Ground-state bootstrap of an anharmonic well in a magnetic field

A spinless particle of unit mass and charge moves in ℝ³, with ħ = 1, in a uniform field B = 4 along z. H = ½(p − A)² + V, with A = ½B(−y, x, 0) and
  V = 0.1x⁴ + 0.1y⁴ + 0.5z² + z⁴ + 0.5x²y² + 0.5y²z².
Bound the ground energy E₀ on both sides.

Bounds, including those on trial energies, are rounded outwards (lower ones down, upper ones up). Widths, growth factors and percentages come from the printed numbers, and keep two significant digits.

Expanded,
  H = 0.5p_x² + 0.5p_y² + 0.5p_z² − 2xp_y + 2yp_x + 0.1x⁴ + 0.5x²y² + 0.1y⁴ + 0.5y²z² + z⁴ + 2x² + 2y² + 0.5z².
Means are averaged over the symmetries z → −z; (x, y) → (−x, −y); y → −y with complex conjugation. The equations of motion are
  i[H, x] = p_x + 2y
  i[H, y] = p_y − 2x
  i[H, z] = p_z
  i[H, p_x] = 2p_y − 0.4x³ − xy² − 4x
  i[H, p_y] = −2p_x − x²y − 0.4y³ − yz² − 4y
  i[H, p_z] = −y²z − 4z³ − z
and stationarity gives
  O = xy: ⟨xp_y⟩ + ⟨yp_x⟩ − 2⟨x²⟩ + 2⟨y²⟩ = 0
  O = xp_x: ⟨p_x²⟩ + 2⟨xp_y⟩ + 2⟨yp_x⟩ − 0.4⟨x⁴⟩ − ⟨x²y²⟩ − 4⟨x²⟩ = 0
  O = yp_y: ⟨p_y²⟩ − 2⟨xp_y⟩ − 2⟨yp_x⟩ − ⟨x²y²⟩ − 0.4⟨y⁴⟩ − ⟨y²z²⟩ − 4⟨y²⟩ = 0
  O = zp_z: ⟨p_z²⟩ − ⟨y²z²⟩ − 4⟨z⁴⟩ − ⟨z²⟩ = 0
No operator lowers the ground energy, so ⟨O†[H, O]⟩ ≥ 0:
  O = x − iy: −⟨xp_y⟩ + ⟨yp_x⟩ + 2⟨x²⟩ + 2⟨y²⟩ + 1 ≥ 0
  O = p_x + ip_y: −2⟨p_x²⟩ − 2⟨p_y²⟩ + 0.4⟨x³p_y⟩ − ⟨x²yp_x⟩ + ⟨xy²p_y⟩ − 0.4⟨y³p_x⟩ − ⟨yz²p_x⟩ + 4⟨xp_y⟩ − 4⟨yp_x⟩ + 1.1⟨x²⟩ + 1.1⟨y²⟩ + 0.5⟨z²⟩ + 4 ≥ 0
  O = p_x − ip_y: 2⟨p_x²⟩ + 2⟨p_y²⟩ − 0.4⟨x³p_y⟩ + ⟨x²yp_x⟩ − ⟨xy²p_y⟩ + 0.4⟨y³p_x⟩ + ⟨yz²p_x⟩ − 4⟨xp_y⟩ + 4⟨yp_x⟩ + 1.1⟨x²⟩ + 1.1⟨y²⟩ + 0.5⟨z²⟩ + 4 ≥ 0
  O = p_x − ix: −⟨p_x²⟩ + 2⟨xp_y⟩ − 2⟨yp_x⟩ − 0.4⟨x⁴⟩ − ⟨x²y²⟩ − 3.4⟨x²⟩ + 0.5⟨y²⟩ + 2.5 ≥ 0
  O = p_z − iz: −⟨p_z²⟩ − ⟨y²z²⟩ − 4⟨z⁴⟩ + 0.5⟨y²⟩ + 5⟨z²⟩ + 1 ≥ 0
Products of x and p are Weyl-ordered.

The lowest Landau level and V ≥ 0 give E₀ ≥ 2. With mixed moments, H equals 2.69 + 0.3906x²y² + Σ v†Gv, where the positive pivots of G's Gaussian elimination show that it is a sum of squares:
  v = (z², y², x², 1), G = [1, 0.25, 0, −0.37; 0.25, 0.1, 0.0547, −0.115; 0, 0.0547, 0.1, −0.045; −0.37, −0.115, −0.045, 0.165], pivots ≈ 1.0, 0.038, 0.020, 0.0073
    v†Gv = 0.1x⁴ + 0.1094x²y² + 0.1y⁴ + 0.5y²z² + z⁴ − 0.09x² − 0.23y² − 0.74z² + 0.165
  v = (p_y, ip_x, iy, x), G = [0.5, −0.482, −1.05, −1; −0.482, 0.5, 1, 1.02; −1.05, 1, 2.23, 2.08; −1, 1.02, 2.08, 2.09], pivots ≈ 0.50, 0.035, 0.021, 0.0013
    v†Gv = 0.5p_x² + 0.5p_y² − 2xp_y + 2yp_x + 2.09x² + 2.23y² − 2.07
  v = (ip_z, z), G = [0.5, 0.785; 0.785, 1.24], pivots ≈ 0.50, 0.0076
    v†Gv = 0.5p_z² + 1.24z² − 0.785
So E₀ ≥ 2.69.

By themselves, squares O†O with O above weight 2 add nothing, since their leading terms can't cancel. They count in the rows that impose both ⟨O†O⟩ ≥ 0 and ⟨O†[H, O]⟩ ≥ 0. The weights are 1 for x, y and z and 2 for each momentum. The table has the least and greatest ⟨H⟩ that the constraints allow, for all O up to a weight, from exactly checked semidefinite duals. The width between them is relative to E₀ − min V ≈ 2.90.

constraints | free moments | lower | upper | width | seconds
squares only | 14 | 2.70 | none | — | 0.05
both, weight 2 | 13 | 2.70 | 3.24 | 0.19 | 0.1
both, weight 3 | 34 | 2.8944 | 2.913 | 0.0064 | 0.3
both, weight 4 | 71 | 2.8955250 | 2.89572 | 6.7×10⁻⁵ | 2
both, weight 5 | 139 | 2.89552929 | 2.89552960 | 1.1×10⁻⁷ | 15

A trial state with 24 oscillator states a mode gives E₀ ≤ 2.89552931. With constraints left out at weight 3, each bound's distance from the opposite end of the best interval, [2.89552929, 2.89552931], grows by the factor in brackets:

restriction | lower | upper
momenta appear in no product | 2.880 (×14) | 3.21 (×18)
no O above weight 2 mixes variables | 2.881 (×13) | 2.924 (×1.6)
⟨O†[H, O]⟩ ≥ 0 only to weight 2, stationarity kept | 2.70 (×170) | 3.24 (×20)
⟨O†O⟩ only to weight 2 | 2.70 (×170) | 3.24 (×20)

With ⟨H⟩ at most the trial state's energy, the constraints bound other means, beside uncertified values.

mean of | certified at weight 3 | an optimum with squares only
L = xp_y − yp_x | [0.008, 0.023] | 0.061
x² + y² | [0.4686, 0.4762] | 0.51
x² − y² | [0.0389, 0.0481] | 0.13
(x² + y²)² | [0.438, 0.458] | 0.28

The trial states (x + iy)ᵐ exp(−(x² + y²)/4v − z²/0.96) have energies
  m = 0: 0.25/v + 24409/30000 + 4.12v + 1.1v² ≤ 2.907 at v = 0.23
  m = 1: 0.5/v − 35591/30000 + 8.24v + 3.3v² ≤ 3.058 at v = 0.23
At B = 0, weight 3 and a trial state put the ground energy in [1.6199, 1.6227], so the diamagnetic shift is in [1.27282, 1.27563]. Keeping the zero-field state adds B²⟨x² + y²⟩/8 ≈ 1.940, which is 52% above the shift's upper bound. In other fields, at weight 3:

B | E₀ | ⟨xp_y − yp_x⟩
2 | [2.038, 2.064] | [0.001, 0.041]
6 | [3.851, 3.868] | [0.014, 0.048]
8 | [4.834, 4.850] | [0.022, 0.050]